The hyperfine ground state of an organic triplet with 10 nuclei

A spin 1, S₁, has H = Σ A S₁·I (model values, MHz) with 2 × ¹H (I = 1/2, A = 30), 2 × ¹H (I = 1/2, A = 8), 4 × ¹³C (I = 1/2, A = 5) and 2 × ¹H (I = 1/2, A = 3). Bound the lowest energy E₀.

Bounds are rounded outwards (lower ones down, upper ones up), term by term in the sums for δ. Errors come from the printed bounds.

E₀ is at least the sum of the minima of H's parts, and for spins a ≤ b a dot product lies between −a(b+1) and ab. Nucleus by nucleus, E₀ ≥ −2×30×(1/2)×(1 + 1) − 2×8×(1/2)×(1 + 1) − 4×5×(1/2)×(1 + 1) − 2×3×(1/2)×(1 + 1) = −102.

Call the groups' total spins S₂ to S₅. A star of bonds has no sign problem, so by Perron–Frobenius the ground state has each at its largest size, K = 2×1/2 = 1 for S₂, 2×1/2 = 1 for S₃, 4×1/2 = 2 for S₄ and 2×1/2 = 1 for S₅. Lieb–Mattis gives its total spin, S = |1 + 1 + 2 + 1 − 1| = 4. The collinear state gives E₀ ≤ −1×(30×1 + 8×1 + 5×2 + 3×1) = −51, and group by group E₀ ≥ −30×1×(1 + 1) − 8×1×(1 + 1) − 5×1×(2 + 1) − 3×1×(1 + 1) = −97.

Slice the couplings into nested layers, each with one coupling to a sum of spins S(…):
  22 S₁·S₂ ≥ −22×1×(1 + 1) = −44
  3 S₁·S(2,3) ≥ −3×1×(2 + 1) = −9
  2 S₁·S(2,3,4) ≥ −2×1×(4 + 1) = −10
  3 S₁·S(2,3,4,5) ≥ −3×1×(5 + 1) = −18
So E₀ ≥ −81.

Split S₁ into 2 spins 1/2, and minimize each alone. For spin 1/2 and A > 0 the ground state has every group up and the central spin down, mixed with single flip-flops. Its energy is −ΣAK/2 − δ, where the secular equation reads δ = Σ A²K/(2ΣAK + 2δ − A). Here 2ΣAK = 102 and A²K = 30²×1 = 900, 8²×1 = 64, 5²×2 = 50, 3²×1 = 9. The right side falls with δ, so upper and lower bounds alternate, starting from half the largest A:
  δ ≤ 15 gives δ ≥ 900/102 + 64/124 + 50/127 + 9/129 ≥ 8.823 + 0.516 + 0.393 + 0.069 = 9.801
  δ ≥ 9.801 gives δ ≤ 900/91.602 + 64/113.602 + 50/116.602 + 9/118.602 ≤ 9.83 + 0.57 + 0.43 + 0.08 = 10.91
  δ ≤ 10.91 gives δ ≥ 900/93.82 + 64/115.82 + 50/118.82 + 9/120.82 ≥ 9.592 + 0.552 + 0.42 + 0.074 = 10.638
  δ ≥ 10.638 gives δ ≤ 900/93.276 + 64/115.276 + 50/118.276 + 9/120.276 ≤ 9.649 + 0.556 + 0.423 + 0.075 = 10.703
So E₀ ≥ −2×(102/4 + 10.703) = −72.406.

From above, couple spins of sizes a and b to c (a ⊗ b → c), step by step. In a coupled state Sᵢ acts as gᵢS(X) (projection theorem), with g = 1 at first. Joining X to Y adds the energy G times the product S(X)·S(Y), where G = Σ A gᵢgⱼ over the bonds between them:
  Align S(2,3) to 2: g = 1/2.
  Align S(4,5) to 3: g = 1/3 for spin 1 and 2/3 for spin 2.
  S₁ with S(2,3), 1 ⊗ 2 → 1: product (2 − 2 − 6)/2 = −3, G = 30×(1/2) + 8×(1/2) = 19, energy −57; g scales by (2 − 3)/2 = −1/2 and 3/2.
  S(1,2,3) with S(4,5), 1 ⊗ 3 → 4: product (20 − 2 − 12)/2 = 3, G = 5×(−1/2)×(2/3) + 3×(−1/2)×(1/3) = −13/6, energy −6.5.
So E₀ ≤ −57 − 6.5 = −63.5, with S = 4.

Diagonalizing 15 states certifies −70.551 ≤ E₀ ≤ −70.550 MHz. Measured from the upper end, and relative to the 19.55 that it gains below the collinear state, the errors are 161% for nuclei, 135% for groups, 53% for layers, 9.5% for δ and 36% for the coupled state. At total Sᶻ = 4, ⟨Sᶻ⟩ ≈ −0.609 for S₁, 0.662 for S₂, 0.972 for S₃, 1.979 for S₄ and 0.996 for S₅.